The spin of four strongly repelling electrons on a seven-site cluster with 12 bonds

The seven sites have one orbital each, and the 12 bonds are 1–2–3–4–5, 1–3, 1–5, 1–6, 2–4, 2–5, 2–6, 2–7 and 4–6. The Hamiltonian is H = −t Σ hᵢⱼ + U Σ nᵢ↑nᵢ↓, where hᵢⱼ = Σσ (c†ᵢσ cⱼσ + h.c.) hops along a bond. Here t = −1, so energies are in units of |t|.

This finite Hubbard model holds four electrons, and E(S) is its lowest energy with total spin S. Which spin does the ground state have at large U, and from which U on can that be proved?

Each U that suffices for the proof is rounded up, as are bounds marked ≤. Ratios come from the printed numbers.

The one-electron levels are −2.49566, −1.70792, 0 (three times), 0.36690 and 3.83668. The fully polarized state fills the lowest four, for an energy of −4.2036 at any U. Let T be the hopping, P project on states with no doubly occupied site, and Q = 1 − P. At U = ∞ only PTP is left.

S | multiplets in P | in Q | lowest of T | lowest of PTP
0 | 70 | 126 | −8.4072 | −4.9793
1 | 105 | 105 | −6.6992 | −4.9421
2 | 35 | 0 | −4.2036 | −4.2036

The singlet wins at U = ∞, and since that state feels no repulsion, its energy E* ≈ −4.9793 is an upper bound at every U. For another spin, let γ be the height of PTP above E*, and κ the depth of T below E*, so that Q(H − E*)Q ≥ U − κ. With B = QTP, the Schur complement shows that this spin lies above E* once U > κ + ‖B(PTP − E*)⁻¹B†‖, and more crudely once U > κ + ‖B‖²/γ. For S = 1 the crude value is about 1.7199 + 19.03/0.0372. Keeping all of QHQ gives the exact U at which the spin passes E*. Each value is rounded up and verified (0.04 s in all), and covers every larger U. S = 2 has no states in Q, and stays above E*.

S | κ | γ | ‖B‖² | U that suffices: crude | with the resolvent | with all of QHQ
1 | 1.7199 | 0.0372 | 19.03 | 514 | 144 | 139

So the ground state is a singlet for every U ≥ 139. The crude test asks for 3.7 times that, and the resolvent for 1.04 times. The singlet's own energy is lower at finite U, and an upper bound found at one U holds for all smaller U. Using it in place of E* extends the proof a step at a time.

from U | E(0) ≤ | first other spin to reach it | proved down to U
139 | −5.0479 | 1 | 47
47 | −5.1784 | 1 | 19.5
19.5 | −5.4384 | 1 | 7.59
7.59 | −6.0195 | 1 | 2.12
2.12 | −7.2233 | none | 0

Together these prove S = 0 for all U ≥ 0. Uncertified values of E(S) − E*, for the spins that depend on U, are:

U | S = 0 | S = 1
5 | −1.415 | −0.609
10 | −0.830 | −0.370
20 | −0.449 | −0.194
50 | −0.187 | −0.063
100 | −0.095 | −0.014
200 | −0.048 | 0.011
500 | −0.019 | 0.027

Other electron numbers N < 7 go the same way. Near ties at U = ∞ are left undecided.

N | E* | other S | κ | γ | ‖B‖² | U with the resolvent | with all of QHQ
2 | −4.2036 (S = 1) | 0 | 0.7877 | 0.0205 | 16.55 | 128 | 123
3 | −5.3740 (S = 1/2) | 3/2 | −1.1704 | 1.1704 | 0.00 | 0 | 0
5 | −4.4763 (S = 1/2) | 3/2 | 2.2229 | 0.0269 | 19.39 | 181 | 177
5 | the same | 5/2 | −0.2727 | 0.2727 | 0.00 | 0 | 0
6 | −3.837 (S = 2 or 3, within 0.01) | – | – | – | – | – | –